Freezing one spin at a time: a lower bound for a 12-site piece of the triangular lattice in the Hubbard model

The sites, with one orbital each, lie on a triangular grid:

 1   2       3
   4   5   6   7
         8   9  10
          11  12

The 21 nearest-neighbour bonds are 1–2, 4–5–6–7, 8–9–10, 11–12, 1–4, 2–4, 2–5, 3–6, 3–7, 5–8, 6–8, 6–9, 7–9, 7–10, 8–11, 9–11, 9–12 and 10–12. The Hamiltonian is H = −t Σ hᵢⱼ + U Σ nᵢ↑nᵢ↓, where hᵢⱼ = Σσ (c†ᵢσ cⱼσ + h.c.) hops along a bond. Here t = 1 and U = 6, so energies are in units of t.

We bound E₀, the lowest energy of this finite lattice model with 10 electrons, from below using only 12×12 matrices.

Bounds are rounded outwards (lower ones down, upper ones up), unless marked “about”. Gaps and percentages come from the printed numbers.

The one-electron levels are −3.963, −2.626, −1.633, −1.258, 0, 0.423, 1 (twice), 1.234, 1.650, 2 and 2.174, so 10 free electrons close a shell below a gap of 0.423. Minimizing the one-body part and the interaction separately gives about −18.96. From above, the best determinant found, with Sᶻ = 1, gives −9.134 and a Lanczos vector of spin 1 over 627,264 determinants gives E₀ ≤ −11.160, a correlation energy of 2.026.

Every multiplet has a state with five electrons of each spin. Write H = H↑ + H↓, where H↑ has the up spins' one-body terms and half of the interaction. The down electrons don't move in H↑ (a Falicov–Kimball model), so its minimum is found by freezing them on five sites, raising those by 3, and filling the lowest five levels. H↓ has the same minimum. There are 792 patterns, in 582 symmetry classes, and all were bounded in interval arithmetic in 0.02 s. These are the lowest eight and the highest two. A bond is cut if just one of its ends holds a frozen electron.

frozen on | equivalent patterns | bonds cut | moving electrons there | energy ≥
{2, 3, 8, 9, 12} | 2 | 14 | 0.61 | −6.1857
{2, 3, 4, 8, 9} | 1 | 14 | 0.62 | −6.1809
{2, 4, 7, 8, 12} | 1 | 15 | 0.62 | −6.1794
{1, 2, 7, 9, 12} | 2 | 12 | 0.62 | −6.1686
{2, 3, 4, 8, 12} | 1 | 13 | 0.61 | −6.1604
{2, 3, 4, 9, 12} | 1 | 13 | 0.64 | −6.1468
{2, 3, 6, 10, 11} | 2 | 14 | 0.54 | −6.1435
{2, 4, 8, 9, 12} | 1 | 13 | 0.67 | −6.1388
{7, 9, 10, 11, 12} | 1 | 5 | 1.11 | −4.9886
{5, 6, 7, 8, 10} | 1 | 10 | 0.81 | −4.9637

With {2, 3, 8, 9, 12} frozen, the filled levels are −2.948, −1.988, −0.811, −0.704 and 0.265, and the next is 1.114. Before rounding, the filled levels add up to the table's first energy, so E₀ ≥ 2×(−6.1857) = −12.3714. That closes 84% of the distance from −18.96 to the upper bound and leaves 60% of the correlation energy.

Nothing yet makes the frozen and the moving electrons share one density, as the two spins do at Sᶻ = 0 in any multiplet. Adding Σ wᵢ(nᵢ↑ − nᵢ↓) to H↑ and subtracting it from H↓ leaves H unchanged, and keeps the halves mirror images. A moving electron now pays wᵢ and a frozen one −wᵢ. The table gives mean densities per spin and site for the pattern above, each rounded on its own, and tuned values of w, with w₁ = 0.

equivalent sites | frozen | moving | trial state | w
1 | 0 | 0.69 | 0.46 | 0
2, 4 | 1/2 | 0.27 | 0.38 | −0.04
3 | 1 | 0.09 | 0.47 | 0.01
5 | 0 | 0.66 | 0.40 | 0.13
6 | 0 | 0.57 | 0.40 | 0
7 | 0 | 0.51 | 0.43 | 0.06
8 | 1 | 0.14 | 0.42 | 0.11
9 | 1 | 0.16 | 0.35 | 0.03
10 | 0 | 0.74 | 0.43 | 0.07
11 | 0 | 0.76 | 0.44 | 0.13
12 | 1 | 0.13 | 0.43 | 0.04

lowest patterns now | bonds cut | filled levels' sum ≥ | Σw over the pattern | energy ≥
{2, 7, 8, 11, 12} | 13 | −5.7775 | 0.3 | −6.0775
{2, 7, 8, 10, 11} | 13 | −5.7469 | 0.33 | −6.0769
{1, 2, 5, 10, 11} | 11 | −5.7824 | 0.29 | −6.0724
{1, 5, 7, 8, 12} | 15 | −5.7315 | 0.34 | −6.0715
{1, 2, 7, 8, 12} | 14 | −5.9012 | 0.17 | −6.0712
{2, 3, 6, 10, 11} | 14 | −5.9012 | 0.17 | −6.0712

So E₀ ≥ 2×(−6.0775) = −12.1550, and the gap shrinks by 18%, to 49% of the correlation energy. For other U and electron numbers N the same steps give:

U | N | a lowest pattern at w = 0 | bonds cut | E₀ ≥ | with tuned w | E₀ ≤ (determinant)
−4 | 10 | {1, 3, 5, 10, 11} | 14 | −31.354 | −30.856 | −28.534
0.5 | 10 | {2, 4, 6, 9, 12} | 14 | −18.160 | −17.959 | −17.878
2 | 10 | {2, 4, 6, 9, 12} | 14 | −16.043 | −15.631 | −14.731
4 | 10 | {2, 4, 8, 9, 12} | 13 | −13.857 | −13.563 | −11.245
8 | 10 | {2, 3, 6, 10, 11} | 14 | −11.379 | −11.166 | −7.884
16 | 10 | {2, 3, 6, 10, 11} | 14 | −9.507 | −9.165 | −5.700
6 | 4 | {3, 11} | 5 | −12.715 | −11.955 | −10.912
6 | 6 | {3, 7, 11} | 7 | −14.883 | −14.342 | −12.297
6 | 8 | {1, 3, 5, 9} | 14 | −14.884 | −14.360 | −11.571
6 | 12 | {2, 4, 6, 9, 10, 11} | 15 | −8.582 | −7.972 | −5.085
6 | 14 | {5, 6, 7, 8, 9, 10, 12} | 7 | −0.189 | 0.860 | 4.030
6 | 16 | {3, 5, 6, 7, 8, 9, 10, 11} | 5 | 11.245 | 12.385 | 14.484